Bounding an observable with 2-RDM conditions: 9 electrons in 7 orbitals of the radical C=NN[CH]C

The radical C₃H₇N₂ (SMILES C=NN[CH]C, with its heavy atoms numbered from the left). Bond lengths in Å: C1–N2 1.29; N3–C4 1.35; N3–H8 1.03. We keep 9 electrons in 7 atom-centred combinations of ROHF/6-31G orbitals of the doublet, and freeze the other 30. They are 1 = sp(N3→H8), 2 = s(H8), 3 = sp(N2), 4 = p(N3), 5 = p(C4), 6 = p(C1), 7 = p(N2).

H = Σ h_pq E_pq + ½ Σ (pq|rs)(E_pq E_rs − δ_qr E_ps), where E_pq = a_p†a_q + b_p†b_q, and a and b annihilate up and down electrons. Our bounds are for this finite model, defined by these rounded integrals, with h_pq = h_qp, (pq|rs) = (qp|rs) = (rs|pq) and all others zero. Repulsion integrals under 2 were replaced by their mean field. All energies are in millihartree.
h11 = −3996, h22 = −2803, h33 = −3583, h44 = −3677, h55 = −2304, h66 = −2376, h77 = −3551, h12 = −426, h13 = 75, h23 = −15, h45 = −134, h46 = −25, h47 = −96, h56 = 17, h57 = −5, h67 = −107
(11|11) = 957, (11|22) = 526, (11|33) = 305, (11|44) = 710, (11|55) = 305, (11|66) = 224, (11|77) = 337, (22|22) = 793, (22|33) = 217, (22|44) = 405, (22|55) = 228, (22|66) = 203, (22|77) = 240, (33|33) = 781, (33|44) = 317, (33|55) = 210, (33|66) = 309, (33|77) = 657, (44|44) = 704, (44|55) = 319, (44|66) = 220, (44|77) = 350, (55|55) = 562, (55|66) = 143, (55|77) = 208, (66|66) = 597, (66|77) = 345, (77|77) = 750
(12|12) = 16, (13|13) = 2, (14|14) = 78, (24|24) = 7, (36|36) = 2, (37|37) = 76, (45|45) = 3, (47|47) = 4, (67|67) = 5
(11|12) = −2, (11|13) = 14, (11|23) = −10, (11|45) = −2, (11|46) = 9, (11|47) = −11, (11|56) = −3, (11|67) = −3, (22|12) = 29, (22|13) = 4, (22|23) = −14, (22|46) = 3, (22|47) = −3, (22|56) = −2, (33|12) = −6, (33|23) = 2, (33|46) = 3, (33|47) = −11, (33|56) = −2, (33|57) = 5, (33|67) = −17, (44|12) = −12, (44|13) = 6, (44|23) = −6, (44|45) = 4, (44|46) = 7, (44|47) = −6, (44|56) = −3, (44|67) = −4, (55|12) = −3, (55|13) = 2, (55|67) = −2, (66|12) = 2, (66|46) = 5, (66|47) = −3, (66|56) = −3, (66|67) = −9, (77|12) = −4, (77|13) = −3, (77|46) = 4, (77|47) = −9, (77|56) = −3, (77|57) = 4, (77|67) = −16
(13|47) = −2, (14|15) = −4, (14|17) = −5, (14|24) = 7, (14|37) = 3, (17|37) = −3, (24|37) = 2, (27|37) = 2, (34|37) = −4, (36|37) = −5

We want two-sided bounds on A = s2, the probability that s(H8) is singly occupied, in the lowest doublet. Which conditions matter for it? The variational 2-RDM (two-electron reduced density matrix) lower bound, or bootstrap, is a semidefinite program. Its unknowns are the one- and two-body moments (expectation values), and it minimizes ⟨H⟩ under conditions that the true state meets. The moments that it finds, the minimizer, need not be those of any state. They can be taken real, and averaged over spin rotations and the changes of orbitals' signs that leave H unchanged. For an open shell, averaging over rotations makes the program smaller but the bound weaker. We start with the sum rules ⟨N⟩ = 9, ⟨E_pq N⟩ = 9⟨E_pq⟩ and ⟨S²⟩ = ¾, and with ⟨O†O⟩ ≥ 0 for every O that removes two electrons (the P condition), adds two (Q) or moves one (G). To bound A, we minimize ⟨A⟩ or ⟨−A⟩ instead, with the ceiling ⟨H⟩ ≤ −17910.28, which is just above the energy of the trial state. At each step we try further conditions, going on to larger ones, up to a limit, if none gains much. We shortlist them by their results, and from that list keep the cheapest that narrows the range at least three quarters as much as the best. Tables also give the gain in the energy bound.

For orbital 1, say, α1 = a1†a1, β1 = b1†b1, α1′ = 1 − α1, n1 = E11, m1 = 2 − n1, q1 = n1 − 1, S1 is its spin, and z1 and s1 project on zero and single occupation. A configuration lists the number of electrons in each orbital. We compare with a trial state, here the lowest doublet eigenvector, at −17910.286. Its main configurations, with their weights rounded down, are 1122111 28.2%, 2022111 15.3%, 1122120 6.2%, 0222111 6.0%, 1122102 4.8%, 1121211 4.7%. Numbers are computed in floating point unless they are called proved. Proved bounds are rounded outwards. Unproved energies and gains can be off by 1 in their last digit, as we round them so that they add up. Working uses the printed numbers, an expectation value given without working uses the unrounded moments, and a 0 may be a small number rounded.

The trial state has ⟨A⟩ = 0.5602. Adding λA to H, made Hermitian, would change its energy by λ⟨A⟩ − ½χλ² to second order, with χ = 0.288 per hartree. So actual states with a small extra energy g can shift ⟨A⟩ by about √(2χg). P, Q and G bound the energy by −17916.921, which is g = 6.641 below the ceiling, and that suggests a range of ±0.0618. Diagonalizing H + λA for all λ shows that actual doublet states within that g shift it by −0.0624 and +0.0611 at most.

Step 1. The range is 0.5018 to 0.6248, a width of 0.1230. We always look at the end that is further from the trial state's value. Here that is the upper end, the minimizer of ⟨−A⟩. We show a few of the moments, rounded, in units of 10⁻⁴. We mostly pick ones that differ a lot from the trial state's, or that A or a test below depends on.
moment | meaning | trial state | minimizer
q1 | excess electrons in sp(N3→H8) | 2319 | 1936
q2 | excess electrons in s(H8) | −2041 | −1592
s2 | s(H8) singly occupied | 5602 | 6248
S1·S2 | spin correlation of sp(N3→H8) and s(H8) | −4063 | −4493
S1·S5 | spin correlation of sp(N3→H8) and p(C4) | 4 | 87
S4·S5 | spin correlation of p(N3) and p(C4) | −341 | −602
E54 | an electron from p(N3) to p(C4) | 3712 | 3898
Against the trial state, the minimizer changes the terms of H that move no electrons by −13.32. Among the others, it saves most on moving an electron from p(N3) to p(C4) (−5.05), then an electron from sp(N2) to sp(N3→H8) (−3.50), then an electron from p(N3) to p(N2) (−1.87).

In the first two steps we search separately for broken equations ⟨[H, E_pq]⟩ = 0, and may reserve a numbered test for one of them, even if other kinds of test promise more. To find the other numbered tests, we scan thousands of simple inequalities at the minimizer, and pick a few that it breaks, favouring short ones with a large estimated gain.

(1) An eigenstate's energy doesn't change to first order when s(H8) is rotated into sp(N3→H8), so ⟨[H, E12]⟩ = 0. We write out the commutator's largest terms, with the moments as plain numbers, and add the others last.
⟨[H, E12]⟩ = ⟨−399 E21m1 + 114 E21 + 460.5 q1 − 235 E21n2 − 305 E21m4 − 460.5 q2 + 62 S1·S2 + …⟩ = −399(0.3428) + 114(0.9219) + 460.5(0.1936) − 235(0.3576) − 305(0.266) − 460.5(−0.1592) + 62(−0.4493) + 16.32 ≈ −45.92, which is impossible.

Erdahl's T2 condition is ⟨O†O + OO†⟩ ≥ 0 for any sum O of products of a creator followed by two annihilators. The three-body terms cancel.
(2) This tests the amplitude for moving an electron from sp(N2) to sp(N3→H8) with the T2 operators u = a5†a1a2 and v = a5†a2a3, writing (u,v) for ⟨u†v + vu†⟩.
(u,u) = ⟨α1α2α5′ + α1′α2′α5⟩ = ⟨¼ + ¼ q1q2 − ¼ q1q5 − ¼ q2q5 + ⅓ S1·S2 − ⅓ S1·S5 − ⅓ S2·S5⟩ = 2500 + ¼(−3662) − ¼(371) − ¼(−299) + ⅓(−4493) − ⅓(87) − ⅓(15) ≈ 35
(v,v) = ⟨α2α3α5′ + α2′α3′α5⟩ = ⟨¼ + ¼ q2 − ¼ q5 − ¼ q2m3 − ¼ q2q5 + ¼ m3q5 + ⅓ S2·S3 − ⅓ S2·S5 − ⅓ S3·S5⟩ = 2500 + ¼(−1592) − ¼(1328) − ¼(94) − ¼(−299) + ¼(111) + ⅓(−189) − ⅓(15) − ⅓(4) ≈ 1780
(u,v) = ⟨−a1†a3α2 + a1†a3α5⟩ = ⟨−⅙ E13q2 + ⅙ E13q5 + ⅙ E23E12 − ⅙ E53E15⟩ = −⅙(−419) + ⅙(−231) + ⅙(2804) − ⅙(885) ≈ 351
For O = 5u − v, (O,O) = 25(35) + 1780 − 10(351) = −855, which is impossible. The trial state gives 139.

(3) An odd number of electrons in p(N3), p(C4), p(C1) and p(N2) leaves a net spin. With Y = m4 − q5 − q6 − q7 and T = S4 + S5 + S6 + S7, Y + 2Tz is odd, so its square is at least 1, and averaging over rotations gives 3Y² + 4T² ≥ 3.
⟨Y²⟩ = ⟨3 + m4 + 2 z4 − s5 − s6 − s7 − 2 m4q5 − 2 m4q6 − 2 m4q7 + 2 q5q6 + 2 q5q7 + 2 q6q7⟩ = 30000 + 3047 + 2(107) − 8433 − 7093 − 6636 − 2(1534) − 2(512) − 2(1229) + 2(−134) + 2(140) + 2(−2234) = 93
⟨T²⟩ = ⟨¾ s4 + ¾ s5 + ¾ s6 + ¾ s7 + 2 S4·S5 + 2 S4·S6 + 2 S4·S7 + 2 S5·S6 + 2 S5·S7 + 2 S6·S7⟩ = ¾(2834) + ¾(8433) + ¾(7093) + ¾(6636) + 2(−602) + 2(−411) + 2(−656) + 2(730) + 2(−491) + 2(−4344) = 7199
⟨3Y² + 4T² − 3⟩ = 3(93) + 4(7199) − 30000 = −925, which is impossible. The trial state gives 185.

T1 is like T2, but for products of three annihilators. Braces limit O to some orbitals. Three sets in braces give the orbitals for each of O's three factors. Doublet or quartet limits O to that spin. We can ask that a few orbitals have a positive reduced density matrix, with only the electron numbers and spins that the other orbitals can complete. Its higher moments are new unknowns, shared with any other condition on those orbitals. A triangle inequality says that the probabilities of an occupation pattern on three spin orbitals and of its opposite have a nonnegative sum. The Brillouin conditions are ⟨[H, E_pq]⟩ = 0, which holds in any eigenstate.
A condition's cost is its number of Lagrange multipliers: one for an equation or inequality, and r(r + 1)/2 for each spin block with r rows, which makes 3724 for P, Q and G.
To search for good orbitals for a type of condition, we estimate the gains of many choices for the end that we look at, solve with up to three of the most promising, and list the best for that end. Other candidates may just take the orbitals of a numbered test. In all we solve with 14 conditions, and list 10.
condition | cost | energy gain | least ⟨A⟩ | greatest ⟨A⟩ | width
(3) alone | 1 | 0.015 | 0.5018 | 0.6240 | 0.1222
(1) alone | 1 | 0.000 | 0.5068 | 0.6203 | 0.1135
(2) with any coefficients | 3 | 0.043 | 0.5018 | 0.6238 | 0.1220
T2 on {5}†{2}{1,3} | 13 | 0.057 | 0.5018 | 0.6238 | 0.1220
Brillouin conditions | 21 | 0.000 | 0.5076 | 0.6199 | 0.1123
quartet T2 on {5,6,7} | 45 | 0.203 | 0.5025 | 0.6236 | 0.1211
density matrix of {5,6,7} | 104 | 1.496 | 0.5095 | 0.6172 | 0.1077
T1 on {4,5,6,7} | 220 | 1.399 | 0.5100 | 0.6189 | 0.1089
density matrices of {1,2,4}, {4,6,7} and {5,6,7} | 312 | 2.113 | 0.5118 | 0.6129 | 0.1011
all triangle inequalities | 728 | 0.000 | 0.5018 | 0.6248 | 0.1230
The Brillouin conditions close 0% of the energy gap, and 9% of the range. We keep the density matrices of {1,2,4}, {4,6,7} and {5,6,7}.

Step 2. We look at the upper end, the minimizer of ⟨−A⟩.
moment | meaning | trial state | minimizer
s2 | s(H8) singly occupied | 5602 | 6129
S1·S2 | spin correlation of sp(N3→H8) and s(H8) | −4063 | −4410
S1·S5 | spin correlation of sp(N3→H8) and p(C4) | 4 | 68
S2·S6 | spin correlation of s(H8) and p(C1) | 24 | 82
E13 | an electron from sp(N2) to sp(N3→H8) | −1425 | −1587

(4) An odd number of electrons in sp(N3→H8), s(H8), sp(N2) and p(C4) leaves a net spin. With Y = q1 + q2 − m3 + q5 and T = S1 + S2 + S3 − S5, Y + 2Tz is odd, so 3Y² + 4T² ≥ 3.
⟨Y²⟩ = ⟨3 + m3 − s1 − s2 + 2 z3 − s5 + 2 q1q2 − 2 q1m3 + 2 q1q5 − 2 q2m3 + 2 q2q5 − 2 m3q5⟩ = 1545
⟨T²⟩ = ⟨¾ s1 + ¾ s2 + ¾ s3 + ¾ s5 + 2 S1·S2 + 2 S1·S3 − 2 S1·S5 + 2 S2·S3 − 2 S2·S5 − 2 S3·S5⟩ = 6178
⟨3Y² + 4T² − 3⟩ = 3(1545) + 4(6178) − 30000 = −653, which is impossible. The trial state gives 180.

(5) Let T = S1 + S2 + S3, the spin of sp(N3→H8), s(H8) and sp(N2), and R = S − T. They must couple to spin ½, so T·S = ½(S² + T² − R²) is 0 if T² = 0, and otherwise has these ranges: T² = ¾, −¼ to ¾; T² = 2, −½ to 1; T² = 15/4, −¾ to 5/4. So T² − T·S ≥ 0.
⟨T·R⟩ = ⟨S1·S4 + S1·S5 + S1·S6 + S1·S7 + S2·S4 + S2·S5 + S2·S6 + S2·S7 + S3·S4 + S3·S5 + S3·S6 + S3·S7⟩ = 119 + 68 + (−44) + (−5) + (−106) + 27 + 82 + (−1) + (−22) + 12 + (−10) + 13 = 133
With T·S = T² + T·R, ⟨T² − T·S⟩ = ⟨−T·R⟩ = −133, which is impossible. The trial state gives 6.8.

T2′ extends T2 by letting each of its two squares add its own single annihilators, on any of the same orbitals, to O. The stability condition is ⟨[O†, [H, O]]⟩ ≥ 0 for every combination O of the E_pq, which keeps N and S and so can't lower the energy.
We solve with 15 conditions, and list 9.
condition | cost | energy gain | least ⟨A⟩ | greatest ⟨A⟩ | width
(5) alone | 1 | 0.104 | 0.5119 | 0.6118 | 0.0999
(4) alone | 1 | 0.015 | 0.5118 | 0.6123 | 0.1005
Brillouin conditions | 21 | 0.005 | 0.5167 | 0.6087 | 0.0920
T2′ on {1,2} | 81 | 0.000 | 0.5118 | 0.6129 | 0.1011
density matrix of {4,5,6,7} | 847 | 1.538 | 0.5207 | 0.6030 | 0.0823
density matrix of {1,2,3,5} | 847 | 0.593 | 0.5136 | 0.6085 | 0.0949
T1 on {1,2,3,4,5} | 875 | 0.601 | 0.5141 | 0.6087 | 0.0946
T2 on {1,4,5,6,7}†{1,2}{1,2,3} | 940 | 0.604 | 0.5138 | 0.6085 | 0.0947
stability condition | 1225 | 0.000 | 0.5118 | 0.6129 | 0.1011
We keep the density matrix of {4,5,6,7}.

Step 3. We look at the upper end, the minimizer of ⟨−A⟩. The unit is now 10⁻⁵.
moment | meaning | trial state | minimizer
q1 | excess electrons in sp(N3→H8) | 23189 | 20338
s2 | s(H8) singly occupied | 56022 | 60300
S1·S2 | spin correlation of sp(N3→H8) and s(H8) | −40626 | −43483
E13 | an electron from sp(N2) to sp(N3→H8) | −14249 | −15531
E14² | a pair from p(N3) to sp(N3→H8) | −839 | −1619

(6) This tests a diagonal element of T1 on sp(N3→H8), s(H8) and sp(N2), with u = a1a2a3.
(u,u) = ⟨α1α2α3 + α1′α2′α3′⟩ = ⟨¼ + ¼ q1 + ¼ q2 + ¼ q1q2 − ¼ q1m3 − ¼ q2m3 + ⅓ S1·S2 + ⅓ S1·S3 + ⅓ S2·S3⟩ = 25000 + ¼(20338) + ¼(−17283) + ¼(−38750) − ¼(2302) − ¼(1005) + ⅓(−43483) + ⅓(−673) + ⅓(−1705) = −37.5, which is impossible. The trial state gives 32.

We solve with 8 conditions, and list 6.
condition | cost | energy gain | least ⟨A⟩ | greatest ⟨A⟩ | width
Brillouin conditions | 21 | 0.002 | 0.5245 | 0.5996 | 0.0751
T1 on {1,2,3} | 37 | 0.152 | 0.5212 | 0.6017 | 0.0805
T2 on {1,2,3}†{1,2}{1,2,3} | 345 | 0.230 | 0.5219 | 0.6015 | 0.0796
T2′ on {1,2,3} | 606 | 0.258 | 0.5220 | 0.6013 | 0.0793
quartet T2 on {1,2,3,4,6,7}†{1,3,4}{2,3,4} | 666 | 0.486 | 0.5241 | 0.5996 | 0.0755
density matrix of {1,2,3,4} | 847 | 1.218 | 0.5294 | 0.5935 | 0.0641
We keep the density matrix of {1,2,3,4}.

Step 4. We look at the upper end, the minimizer of ⟨−A⟩. The unit is now 10⁻⁴.
moment | meaning | trial state | minimizer
s2 | s(H8) singly occupied | 5602 | 5935
S1·S2 | spin correlation of sp(N3→H8) and s(H8) | −4063 | −4279
S1·S5 | spin correlation of sp(N3→H8) and p(C4) | 4 | 56
E13 | an electron from sp(N2) to sp(N3→H8) | −1425 | −1496
E21² | a pair from sp(N3→H8) to s(H8) | 3699 | 3458

We solve with 22 conditions, and list 10. From a long list like this one we also drop some at random, but never the best of all for that end.
condition | cost | energy gain | least ⟨A⟩ | greatest ⟨A⟩ | width
Brillouin conditions | 21 | 0.002 | 0.5321 | 0.5909 | 0.0588
T1 on {3,4,6,7} | 220 | 0.126 | 0.5305 | 0.5923 | 0.0618
T2 on {1,2,5,7} | 2380 | 0.003 | 0.5294 | 0.5934 | 0.0640
quartet T2 on {1,2,3,4,5,6,7}†{1,3,6,7}{2,3,6,7} | 2485 | 0.030 | 0.5296 | 0.5931 | 0.0635
T2′ on {1,2,6,7}†{2,6,7}{1,2,6,7} | 2646 | 0.006 | 0.5294 | 0.5933 | 0.0639
T1 on {2,3,4,5,6,7} | 2695 | 0.252 | 0.5318 | 0.5910 | 0.0592
all of T1 | 6958 | 0.431 | 0.5335 | 0.5891 | 0.0556
T2′ on {1,2,3,4,5}†{1,2,6,7}{1,2,4,6,7} | 10320 | 0.263 | 0.5316 | 0.5907 | 0.0591
T2′ on {3,4,5,6,7} | 10455 | 0.392 | 0.5332 | 0.5897 | 0.0565
quartet T2 | 10878 | 0.411 | 0.5328 | 0.5889 | 0.0561
We keep all of T1.

Step 5. We look at the upper end, the minimizer of ⟨−A⟩.
moment | meaning | trial state | minimizer
q2 | excess electrons in s(H8) | −2041 | −1828
s2 | s(H8) singly occupied | 5602 | 5891
S1·S2 | spin correlation of sp(N3→H8) and s(H8) | −4063 | −4252
E13 | an electron from sp(N2) to sp(N3→H8) | −1425 | −1490
E54 | an electron from p(N3) to p(C4) | 3712 | 3729

We solve with 15 conditions, and list 8.
condition | cost | energy gain | least ⟨A⟩ | greatest ⟨A⟩ | width
Brillouin conditions | 21 | 0.000 | 0.5359 | 0.5868 | 0.0509
density matrices of {1,2,5}, {1,2,6}, {1,2,7} and {1,3,5} | 416 | 0.001 | 0.5335 | 0.5891 | 0.0556
T2 on {1,2,3} | 423 | 0.000 | 0.5335 | 0.5891 | 0.0556
density matrix of {1,2,4,6} | 847 | 0.057 | 0.5339 | 0.5881 | 0.0542
T1 on {1,2,3,4,5} | 875 | 0.000 | 0.5335 | 0.5891 | 0.0556
stability condition | 1225 | 0.000 | 0.5335 | 0.5891 | 0.0556
T2′ on {1,2,4,6} | 2928 | 0.000 | 0.5335 | 0.5891 | 0.0556
quartet T2 on {1,2,3,4,5,6}†{1,3,4,5,6,7}{2,3,4,5,6,7} | 8001 | 0.109 | 0.5345 | 0.5877 | 0.0532
We keep the Brillouin conditions.

In one more step we solve with 11 conditions, but the one that we would keep narrows the range by only 4%. We stop without it.

For comparison, we add whole conditions to P, Q and G in place of ours.
condition | cost | energy gap | width | width with the Brillouin conditions too
all of T1 | 6958 | 3.096 | 0.0834 | 0.0763
all of T2′ | 74781 | 0.217 | 0.0227 | 0.0208

For the member of the multiplet with Sz = S, which S₊ annihilates, instead of the average over rotations, P, Q and G alone would cost 10675 and leave an energy gap of 2.907.

For the conditions that we kept, the Lagrange multipliers write A and −A as constants plus terms with nonnegative expectation values (sum-of-squares certificates, too long to print). Rounding them and the trial state, checking in exact arithmetic and rounding the result outwards proves 0.5359 ≤ ⟨A⟩ ≤ 0.5869.